Quantum bond vibrations in an acyclic C₁₄H₁₆ skeleton

In a Su–Schrieffer–Heeger model without Coulomb terms, 14 π electrons in all, each of spin ½, move on 14 carbon atoms, bonded along 1–2–3–4–5–6–7–8–9–10, 7–13–14, 8–11–12. The one-electron matrix h has −t on each of the 13 bonds, and each t is the coordinate of its own untruncated oscillator, with the potential (t − 1)²/κ and the quantum ω. In units of an unstrained bond's hopping, κ = 0.8 and ω = 0.05. Enclose the ground energy E, counted from the free oscillators' zero-point energy.

Bounds are rounded outwards (lower ones down, upper ones up), and both terms of a bond's energy are rounded so as to lower it. The tables' gaps come from the printed numbers.

At t = 1, det(x + h) = (x − 1)(x + 1)(x¹² − 12x¹⁰ + 52x⁸ − 100x⁶ + 83x⁴ − 23x² + 1). The occupied Hückel levels are −2.190, −1.792, −1.467, −1.172, −1.000, −0.644, −0.230, which give −16.990. A Lewis structure that doubles 1–2, 3–4, 5–6, 7–8, 9–10, 11–12, 13–14, at t = 1.8, gives E ≤ −7·2.8 = −19.6.

At any geometry the electrons' energy is at least −tr|X|, with X = h − μ, and tr|X| ≤ tr(A + XA⁻¹X)/2 for every matrix A > 0. That is quadratic in the t's, so H lies above a set of softened harmonic oscillators. For μ = 0 and a diagonal A, each atom adds −A/2. A bond gains −ct², with c the mean of 1/A on its two atoms, and its ground energy is −c/(1 − κc) + (ω/2)(√(1 − κc) − 1).
A = 2.2, as in McClelland's bound, gives E ≥ −14·1.1 − 13(0.7143 + 0.0051) = −24.7522. Better, take A = 1.7 on the four atoms with one bond, 2.2 on the eight atoms with two bonds and 2.6 on the two atoms with three bonds:
four bonds of type 1–2: c = 195/374, 1 − κc = 109/187, energy −0.8945 − 0.006
four bonds of type 2–2: c = 5/11, 1 − κc = 7/11, energy −0.7143 − 0.0051
four bonds of type 2–3: c = 60/143, 1 − κc = 95/143, energy −0.6316 − 0.0047
one bond of type 3–3: c = 5/13, 1 − κc = 9/13, energy −0.5556 − 0.0042
So E ≥ −(4·1.7 + 8·2.2 + 2·2.6)/2 − 4·0.9005 − 4·0.7194 − 4·0.6363 − 1·0.5598 = −24.3846.

From above, relaxing the bonds to t = 1 + κp, with p the bond order, moves the levels to −3.17, −2.70, −2.22, −1.88, −1.74, −1.16, −0.55, at an elastic cost of 4.989. From the unrounded levels, that determinant gives E ≤ −21.856, and mixing in states with one phonon and one electron–hole pair gives E ≤ −21.876 (30 ms). The unrounded levels' HOMO–LUMO gap goes from 0.460 to 1.107. The tables give upper minus lower bound relative to the upper bound's gain over Hückel, here 4.886. The choice A = |X|, with μ at the Fermi level, makes the inequality exact at one geometry. At the relaxed one its diagonal is 1.59, 2.10, 1.91, 1.98, 1.94, 1.94, 2.18, 2.13, 2.09, 1.60, 2.09, 1.60, 2.08, 1.62. The first two rows are worked above, and each later bound is a separate certificate with a full matrix A.
A | E ≥ | gap
a number | −24.7522 | 59%
by number of bonds | −24.3846 | 51%
|X| with every t ≈ 1.52 | no bound: the oscillators are unstable | undefined
|X| at the relaxed geometry | −21.969 | 1.9%
optimized (9 ms) | −21.967 | 1.9%

At the relaxed geometry the comparison potential touches the true one and is convex, so for classical nuclei that geometry is the global minimum (to 10⁻⁶ in energy). The optimized A leaves frequencies of 0.47, 0.51, 0.54, 0.56, 0.59, 0.60, 0.65, 0.74, 0.78, 0.78, 0.79, 0.81, 0.82 times ω. Against the determinant it loses 0.111, 1.0% of that in the potential's minimum and 99.0% in zero-point energy, while the phonon admixture gains 0.020. Uncertified:
bonds | Hückel p | relaxed t | mean t in the lower bound
1–2 | 0.86 | 1.73 | 1.73
2–3 | 0.50 | 1.31 | 1.32
3–4 | 0.75 | 1.67 | 1.66
4–5 | 0.54 | 1.35 | 1.35
5–6 | 0.73 | 1.66 | 1.64
6–7 | 0.51 | 1.34 | 1.35
7–8 | 0.61 | 1.58 | 1.56
7–13 | 0.44 | 1.29 | 1.29
8–9, 8–11 | 0.46 | 1.30 | 1.31
9–10, 11–12 | 0.87 | 1.74 | 1.73
13–14 | 0.89 | 1.74 | 1.74

one change | range of relaxed t | E ≥, relaxed A | E ≥, optimized A | E ≤ | gap
ω = 0.03 | as above | −21.924 | −21.924 | −21.868 | 1.1%
ω = 0.3 | as above | −22.526 | −22.490 | −21.963 | 11%
ω = 0.5 | as above | −22.972 | −22.880 | −22.023 | 17%
ω = 1 | as above | −24.087 | −23.784 | −22.143 | 32%
κ = 0.1 | 1.04 to 1.09 | −17.605 | −17.605 | −17.588 | 2.8%
κ = 0.2 | 1.08 to 1.18 | −18.222 | −18.221 | −18.191 | 2.5%
κ = 0.3 | 1.12 to 1.27 | −18.840 | −18.840 | −18.796 | 2.4%
κ = 1.2 | 1.39 to 2.13 | −24.520 | −24.519 | −24.403 | 1.6%
κ = 1.5 | 1.45 to 2.43 | −26.462 | −26.461 | −26.332 | 1.4%